Bose–Hubbard model on the chain at filling 3/2

Each site of the infinite chain holds any number of bosons, n = b†b. A site has 2 neighbours.
H = −Σ_⟨ij⟩ K_ij + Σ u_i, with K_ij = b_i†b_j + h.c. and u = 3n(n − 1).
Bound e, the lowest energy per site at mean density ⟨n⟩ = 3/2.

Bounds and percentage ranges are rounded outwards (lower ends down, upper ends up). Gaps and other percentages come from the printed numbers.

Anderson's bound writes H as a sum of overlapping cluster Hamiltonians h, each at least its lowest level. A chemical potential handles the density: replacing u by v = u − 3.3n shifts e by −4.95. Each h conserves N = Σ n, so small N can be diagonalized (levels at or near the minimum are rounded down, to certified floors). For the tail of large N, h is bounded by a sum of one-site floors, since ±K_ij ≤ n_i + n_j.
A bond has h = −K₁₂ + ½(v₁ + v₂). On |2, 1⟩, |3, 0⟩ (symmetrized) it is [−3.95, −√3; −√3, 4.05]. For N = 0…4 the lowest levels are 0, −2.65, −4.3, −4.3089, −2.961. For whole n the floor is 1.5n² − 4.15n ≥ 3n − 8.3 on each end, so h ≥ 3N − 16.6, which is at least −1.6 from N = 5 on. So e ≥ 4.95 − 4.3089 ≥ 0.641.

For the star of bonds around a site, let h be 0.59u − 2.9n at the centre, plus the mean of 0.41u − 1.85n − K over its 2 neighbours. For N = 0…7 the lowest levels are 0, −3.127, −4.569, −5.646, −6.159, −6.1649, −5.681, −4.645. For whole n the floor is 1.77n² − 5.67n ≥ 2n − 8.26 on the centre and 0.615n² − 2.04n ≥ 2n − 6.585 on each of 2 tips, so h ≥ 2N − 21.43, which is at least −5.43 from N = 8 on. The stars add up to H with u replaced by u − 4.75n, so e ≥ 7.125 − 6.1649 ≥ 0.960.

Trial states bound e from above. The best Gutzwiller product of one-site states that was found has probabilities P(0), P(1), … ≈ 0.031, 0.489, 0.430, 0.049, 0.001, <0.001, … with |⟨b⟩| = 1.04. From its unrounded amplitudes, on-site energy 3.507 and hopping −2.161 give e ≤ 1.346. Products of clusters of 2 sites, holding 1/2 of the bonds, give 1.263. Matrix-product states of bond dimension 2, 4, 8 and 12 give 1.162, 1.120, 1.116 and 1.115.

In the table, a cluster's bonds first have equal weights within a class, each with its share of its ends. Then each u, n and bond gets its own weight. The chemical potential is optimized for every entry. Sectors up to the listed N are certified one by one, on symmetric states, which hold the lowest level by Perron–Frobenius. Gaps from the reweighted bounds to 1.115 are relative to T = 2.30, the size of the hopping energy in the matrix-product state.
clusters | sites | N ≤ | states in the largest sector | e ≥ (equal) | e ≥ (reweighted) | gap | seconds
bonds | 2 | 24 | 13 | 0.641 | 0.641 | 21% | 0.05
stars | 3 | 8 | 25 | 0.958 | 0.962 | 6.7% | 0.07
4 consecutive sites | 4 | 10 | 146 | 0.970 | 0.998 | 5.1% | 0.2
5 consecutive sites | 5 | 13 | 1204 | 1.032 | 1.053 | 2.7% | 0.8
6 consecutive sites | 6 | 18 | 16852 | 1.031 | 1.063 | 2.3% | 7
7 consecutive sites | 7 | 21 | 148148 | 1.058 | 1.082 | 1.4% | 87

Once averaged over the lattice's symmetries, a state has the same ⟨n⟩, ⟨u⟩ and ⟨K⟩ throughout each class, and reweighting exploits that. The optimum of the equally weighted 7 consecutive sites has these uncertified averages:
part | averages | its best share of the class's u or K
α: 2 sites of degree 1 | ⟨n⟩ = 1.51, ⟨u⟩ = 3.382 | 0.04
β: 2 sites of degree 2 | ⟨n⟩ = 1.50, ⟨u⟩ = 3.457 | 0.24
γ: 2 sites of degree 2 | ⟨n⟩ = 1.49, ⟨u⟩ = 3.376 | 0.45
δ: 1 site of degree 2 | ⟨n⟩ = 1.49, ⟨u⟩ = 3.380 | 0.27
2 bonds α–β | ⟨K⟩ = 2.46 | 0.13
2 bonds β–γ | ⟨K⟩ = 2.29 | 0.35
2 bonds γ–δ | ⟨K⟩ = 2.29 | 0.52
After reweighting, ⟨u⟩ = 3.411 on sites and ⟨K⟩ = 2.33 on bonds. Leaving the weights of n, of u or of the bonds unoptimized gives 1.066, 1.064 or 1.061. With all weights free, also making equivalent sites agree on every P(n) up to n = 5 adds nothing visible. At the reweighted optimum (1.082) the 7-site cluster has N = 10 and 11 with weights 0.50 and 0.50, and P(n) ≈ 0.027, 0.485, 0.448, 0.039, 0.001, <0.001, … on a site of degree 2, against 0.028, 0.485, 0.446, 0.040, 0.001, <0.001, … in the matrix-product state. Thus 1.082 ≤ e ≤ 1.115, and the Gutzwiller bound is too high by 10% to 12% of T.

With the hopping scaled by s, using reweighted 5 consecutive sites:
s | e ≥ | Gutzwiller e ≤ | its largest |⟨b⟩|
1/4 | 2.616 | 2.706 | 0.82
1/2 | 2.150 | 2.323 | 0.92
3/4 | 1.624 | 1.863 | 0.99
5/4 | 0.451 | 0.786 | 1.07
3/2 | −0.177 | 0.195 | 1.10
2 | −1.485 | −1.057 | 1.13
As e is concave in s, the true hopping energy at s = 1 is at least (−0.177 − 1.115)/0.5 = −2.584 and at most (1.115 − 2.15)/0.5 = −2.07.